Casimir bounds for Mn₁₂ as a polyhedron of 14 triangles and 3 quadrilaterals

All 12 sites are Mn²⁺ (s = 5/2). H = Σ J Sᵢ·Sⱼ over 27 bonds (model values, cm⁻¹):
J = 3 on the path 1–2–…–12, 1–3, 1–4, 2–5, 2–10, 3–6, 3–10, 4–6, 5–10, 5–11, 6–9, 6–11, 7–9, 7–11, 8–12, 9–12, 10–12
Bound E₀, the lowest of its 2.2×10⁹ energies, by splitting H into solvable pieces.

Bounds are rounded outwards (lower ones down, upper ones up). Gaps, the slack and its shares come from the printed numbers.

If H is a sum of pieces, E₀ is at least the sum of their lowest eigenvalues. S(A) sums the spins on the sites A, so S(A)² = Σ s(s+1) + 2Σ Sᵢ·Sⱼ. Two such spins of sizes a and b, coupled to c (written a ⊗ b → c), have S(A)·S(B) = [c(c+1) − a(a+1) − b(b+1)]/2. Images are under the 4 symmetries generated by (2 4)(6 10)(7 12) and (1 8)(2 7)(3 9)(4 12)(5 11)(6 10).

Minimizing each bond, E₀ ≥ −27×3×(5/2)×(5/2 + 1) = −708.75. That would need S₆·S(3,4,5,7,9,11) = −6×8.75 = −52.5, below its minimum −40.

A star is a site with some of its neighbours. A linear program shares the couplings among stars:
  1.5 S₆·S(3,4,5,7,9,11) ≥ −1.5×(5/2)×(15 + 1) = −60; likewise S₁₀·S(2,3,5,9,11,12)
  1.5 S₃·S(1,2,4,6,10) ≥ −1.5×(5/2)×(25/2 + 1) = −50.625; likewise S₉·S(6,7,8,10,12)
  1.5 S₅·S(2,4,6,10,11) ≥ −1.5×(5/2)×(25/2 + 1) = −50.625; likewise S₁₁·S(5,6,7,10,12)
  1.5 S₂·S(1,3,5,10) ≥ −1.5×(5/2)×(10 + 1) = −41.25; likewise S₄·S(1,3,5,6), S₇·S(6,8,9,11) and S₁₂·S(8,9,10,11)
  1.5 S₁·S(2,3,4) ≥ −1.5×(5/2)×(15/2 + 1) = −31.875; likewise S₈·S(7,9,12)
Pairs in several pieces get their full J: 2×1.5 = 3 on 1–2, 1–3, 2–3, 2–5, 2–10, 3–6, 5–6, 5–11 (and pairs equivalent by symmetry). So E₀ ≥ −2×60 − 2×50.625 − 2×50.625 − 4×41.25 − 2×31.875 = −551.25. No weights do better: ⟨Sᵢ·Sⱼ⟩ = −6.875 on 1–2, 2–3; −7.5 on 1–3, 2–10; −6.25 on 2–5, 3–6, 5–6; −8.75 on 5–11 (and images) obeys all such inequalities at this energy. But it makes S(1,2,3)² = 26.25 + 2×(−2×6.875 − 7.5) = −16.25, below its minimum 0.75.

Adding triangles:
  0.75 S(1,2,3)² ≥ 0.75×(1/2)×(3/2) = 0.5625; likewise S(1,3,4)², S(7,8,9)² and S(8,9,12)²
  1.5 S₂·S(1,5) ≥ −1.5×(5/2)×(5 + 1) = −22.5; likewise S₄·S(1,5), S₇·S(8,11) and S₁₂·S(8,11)
  0.75 S(2,3,10)² ≥ 0.75×(1/2)×(3/2) = 0.5625; likewise S(3,4,6)², S(6,7,9)² and S(9,10,12)²
  0.75 S(2,5,10)² ≥ 0.75×(1/2)×(3/2) = 0.5625; likewise S(4,5,6)², S(6,7,11)² and S(10,11,12)²
  0.75 S(5,6,11)² ≥ 0.75×(1/2)×(3/2) = 0.5625; likewise S(5,10,11)²
  1.5 S₆·S(3,9) ≥ −1.5×(5/2)×(5 + 1) = −22.5; likewise S₁₀·S(3,9)
Pairs in several pieces get their full J: 2×1.5 = 3 on 1–2, 1–3, 2–3, 2–5, 2–10, 3–6, 5–6, 5–11 (and pairs equivalent by symmetry). Subtract the squares' s(s+1) terms, 31.5×8.75 = 275.625. So E₀ ≥ 4×0.5625 − 4×22.5 + 4×0.5625 + 4×0.5625 + 2×0.5625 − 2×22.5 − 275.625 = −402.75. Bicliques such as S(3,5)·S(2,4,6,10) gain nothing.

S(A)², S(B)² and S(A)·S(B) commute, so mixed pieces are solvable too, bonded or not:
  (3/2) S₅·S(2,4,6,10,11) + (11/50) S(2,4,6,10,11)² is least at 5/2 ⊗ 17/2 → 6: (3/2)×(−95/4) + (11/50)×(323/4) = −893/50 [2 images]
  3 S₁·S(2,3,4) + (7/10) S(2,3,4)² is least at 5/2 ⊗ 9/2 → 2: 3×(−55/4) + (7/10)×(99/4) = −957/40 [2 images]
  −(83/100) S₂·S(3,4,6) + (31/50) S(3,4,6)² is least at 5/2 ⊗ 3/2 → 4: −(83/100)×(15/4) + (31/50)×(15/4) = −63/80 [4 images]
  (31/50) S(2,10)·S(3,5) + (93/200) S(2,10)² is least at 4 ⊗ 5 → 1: (31/50)×(−24) + (93/200)×20 = −279/50 [4 images]
  (57/100) S₃·S(2,6,10) + (11/100) S(2,6,10)² is least at 5/2 ⊗ 11/2 → 3: (57/100)×(−65/4) + (11/100)×(143/4) = −533/100 [4 images]
  (11/25) S₅·S(2,4,6) + (17/200) S(2,4,6)² is least at 5/2 ⊗ 11/2 → 3: (11/25)×(−65/4) + (17/200)×(143/4) = −3289/800 [4 images]
  −(13/25) S₂·S₄ ≥ −(13/25)×(5/2)×(5/2) = −13/4; likewise S₇·S₁₂
  −(11/25) S₂·S₁₁ ≥ −(11/25)×(5/2)×(5/2) = −11/4; likewise S₄·S₁₁, S₅·S₇ and S₅·S₁₂
  −(44/25) S₆·S₁₀ ≥ −(44/25)×(5/2)×(5/2) = −11
Pairs in several pieces get their full J: 7/5 + 31/25 + 31/50 + 57/100 − 83/100 = 3 on 2–3; 7/5 + 11/25 + 2×17/100 − 13/25 − 2×83/100 = 0 on 2–4; 3/2 + 31/50 + 2×11/25 = 3 on 2–5, 5–6; 11/25 + 11/50 + 17/100 − 83/100 = 0 on 2–6; 31/25 + 93/100 + 11/25 + 11/50 + 17/100 = 3 on 2–10; 11/25 − 11/25 = 0 on 2–11; 31/25 + 31/50 + 2×57/100 = 3 on 3–6; 2×3/2 = 3 on 5–11; 2×11/25 + 4×11/50 − 44/25 = 0 on 6–10 (and pairs equivalent by symmetry). Subtract the squares' s(s+1) terms, (199/10)×(35/4) = 1393/8. So E₀ ≥ −2×893/50 − 2×957/40 − 4×63/80 − 4×279/50 − 4×533/100 − 4×3289/800 − 2×13/4 − 4×11/4 − 11 − 1393/8 = −34943/100.

Any state's mean energy bounds E₀ from above. A collinear state with 2, 3, 4, 8, 9, 11 down frustrates 2–3, 3–4, 5–6, 5–10, 6–7, 8–9, 10–12 and gives −20×18.75 + 7×18.75 = −243.75. In a coupled state Sᵢ acts as gᵢS(A) (projection theorem), with g = 1 at first. Joining A to B adds the energy K times the product S(A)·S(B), where K = Σ J gᵢgⱼ over the bonds between them:
  Align S(2,4) to 5: g = 1/2.
  Align S(3,5) to 5: g = 1/2.
  Align S(6,10) to 5: g = 1/2.
  Align S(7,12) to 5: g = 1/2.
  Align S(9,11) to 5: g = 1/2.
  S(7,12) with S₈, 5 ⊗ 5/2 → 5/2: product (8.75 − 30 − 8.75)/2 = −15, K = 2×3×(1/2) = 3, energy −45; g scales by (30 − 15)/8.75 = 12/7 and −5/7.
  S(7,8,12) with S(9,11), 5/2 ⊗ 5 → 5/2: product (8.75 − 8.75 − 30)/2 = −15, K = 4×3×(1/2)×(6/7) + 3×(−5/7)×(1/2) = 57/14, energy −855/14; g scales by (8.75 − 15)/8.75 = −5/7 and 12/7.
  S(6,10) with S(7,8,9,11,12), 5 ⊗ 5/2 → 5/2: product (8.75 − 30 − 8.75)/2 = −15, K = 2×3×(−30/49)×(1/2) + 4×3×(1/2)×(6/7) = 162/49, energy −2430/49; g scales by (30 − 15)/8.75 = 12/7 and −5/7.
  S(3,5) with S(6…12), 5 ⊗ 5/2 → 5/2: product (8.75 − 30 − 8.75)/2 = −15, K = 4×3×(1/2)×(6/7) + 3×(−30/49)×(1/2) = 207/49, energy −3105/49; g scales by (30 − 15)/8.75 = 12/7 and −5/7.
  S₁ with S(3,5…12), 5/2 ⊗ 5/2 → 5: product (30 − 8.75 − 8.75)/2 = 6.25, K = 3×(6/7) = 18/7, energy 225/14; g scales by 1/2 and 1/2.
  S(1,3,5…12) with S(2,4), 5 ⊗ 5 → 0: product (0 − 30 − 30)/2 = −30, K = 2×3×(1/2)×(1/2) + 4×3×(3/7)×(1/2) + 2×3×(−15/49)×(1/2) = 309/98, energy −4635/49.
So E₀ ≤ −45 − 855/14 − 2430/49 − 3105/49 + 225/14 − 4635/49 = −14580/49, with S = 0.

method | certified E₀ | relative gap to −320.24
27 bonds | ≥ −708.75 | 121%
+ 270 stars | ≥ −551.25 | 72%
+ 14 triangles | ≥ −402.75 | 26%
+ 45 bicliques | ≥ −402.75 | 26%
27 pieces as above | ≥ −349.43 | 9.1%
best mixed pieces found on pairs, ≤ 6 connected sites, stars or bicliques (0.6 s) | ≥ −341.95 | 6.8%
SDP, ⟨O†O⟩ ≥ 0 for O linear in the spins (24 moments, <0.1 s) | ≥ −392.63 | 23%
SDP, O quadratic (651 moments, 0.8 s) | ≥ −324.51 | 1.3%
collinear | ≤ −243.75 | 24%
coupled | ≤ −297.55 | 7.1%
matrix-product state (80 multiplets kept, S = 0, 3 s) | ≤ −320.24 | 0

Uncertified ⟨Sᵢ·Sⱼ⟩, averaged over images, in the matrix-product state (coupled state in brackets): −6.63 (−7.50) on 1–2, −0.84 (5.36) on 1–3, −2.52 (−6.43) on 2–3, −6.02 (−6.43) on 2–5, −0.81 (4.59) on 2–10, −6.30 (−6.43) on 3–6, −2.98 (−6.43) on 5–6, −3.97 (4.59) on 5–11. The last split's slack, −320.24 + 349.43 = 29.19, divides among its pieces by how far their means in that state (from unrounded correlations) exceed their minima:
piece | mean | minimum | share with images
−0.83 S₂·S(3,4,6) + 0.62 S(3,4,6)² | 1.68 | −0.7875 | 34%
0.62 S(2,10)·S(3,5) + 0.465 S(2,10)² | −3.67 | −5.58 | 26%
3 S₁·S(2,3,4) + 0.7 S(2,3,4)² | −22.36 | −23.925 | 11%
0.57 S₃·S(2,6,10) + 0.11 S(2,6,10)² | −4.68 | −5.33 | 9%
0.44 S₅·S(2,4,6) + 0.085 S(2,4,6)² | −3.55 | −3289/800 | 8%
−0.44 S₂·S₁₁ | −2.26 | −2.75 | 7%
1.5 S₅·S(2,4,6,10,11) + 0.22 S(2,4,6,10,11)² | −17.15 | −17.86 | 5%
−1.76 S₆·S₁₀ | −10.76 | −11 | 1%
−0.52 S₂·S₄ | −3.21 | −3.25 | <0.5%
Rounding makes the shares total 101%.